A Delsarte–Yudin test of the axes through an eigenspace embedding of the Schläfli graph as a ground state of 1/r³ on ℝP¹⁹

N = 27 undirected axes in ℝ²⁰ act as classical particles. Two at an angle θ have the distance r = sin θ. The energy E sums 1/r³ over all 351 pairs, and E₀ is its minimum. The candidate is the axes through the vertices of the Schläfli graph, which is distance-regular with intersection array {16, 5; 1, 8}, projected on the eigenspace −2 of its adjacency matrix and normalized.

Bounds are rounded outwards (lower ones down, upper ones up). Unlike other decimals, differences from a bound (also as percentages) use its printed value.

A vertex has 16, 10 others at graph distances 1, 2. The eigenvalue equation for the inner products t_i at distance i reads 16t₁ = −2, 1 + 10t₁ + 5t₂ = −2t₁, so they are −1/8, 1/10. Their squares sum to 27/20 over all vertices, which confirms the dimension 27/(27/20) = 20. For axes these inner products are squared.

With t = cos²θ, a pair has f(t) = 1/(1 − t)^(3/2). The zonal polynomials of ℝP¹⁹ are P₁ = (20t − 1)/19, P₂ = (176t² − 44t + 1)/133, P₃ = (5824t³ − 3120t² + 360t − 5)/3059, … Decimals are calculated from unrounded values, and then rounded.
t | partners n | f | P₁ | P₂ | P₃
1/100 | 10 | 1.01518971 | −4/95 | 19/4375 | −0.00055776
1/64 | 16 | 1.02390376 | −11/304 | 13/4864 | −67/1789952
So E/N = ½ Σ n f = 13.2671786. The candidate's structure factors S_k = 1 + Σ n P_k are S₁ = 0, S₂ = 288927/266000, S₃ = 0.99382, so it's a 1-design. Any configuration's S_k are sums of squares, and for h = Σ c_k P_k,
2E/N = 27c₀ − h(1) + Σ n (f − h) + Σ_(k≥1) c_k S_k.
A bound needs h ≤ f and c₁, c₂, … ≥ 0.

Interpolating f at its own 1/100, 1/100, 1/64, 1/64 gives Newton coefficients 1.01518971, 1.53816623, 1.95508585, 2.31823988, and h = 1.09106097 + 2.02855988 P₁ + 2.35350511 P₂ + 1.21763321 P₃. It proves E₀/N ≥ 11.383, and misses the candidate by (c₂S₂ + c₃S₃)/2 ≈ 1.88.

With S₁ = 0 the 26 partners have the mean t = 7/520, so Jensen's inequality suggests a tangent nearby. At t = 1/74, f = 1.02061816 and f′ = 1.55189884, so the tangent is h = 1.07724149 + 1.4743039 P₁. The slack f − h = (t − 1/74)² f⁽²⁾(ξ)/2 is nonnegative, like every derivative of f. Hence E₀/N ≥ (27c₀ − h(1))/2 ≈ (27 × 1.07724149 − 2.55154539)/2, and
13.266987 ≤ E₀/N ≤ 13.267179.

These bounds differ by 0.000192, which is 0.021% of the 0.934 saved over random positions. Of the slack, 63.2% comes from t = 1/100 and 36.8% from t = 1/64. The best of 100 numerical descents has the candidate's energy, to 0.01% of the gap, so its optimality is left open here.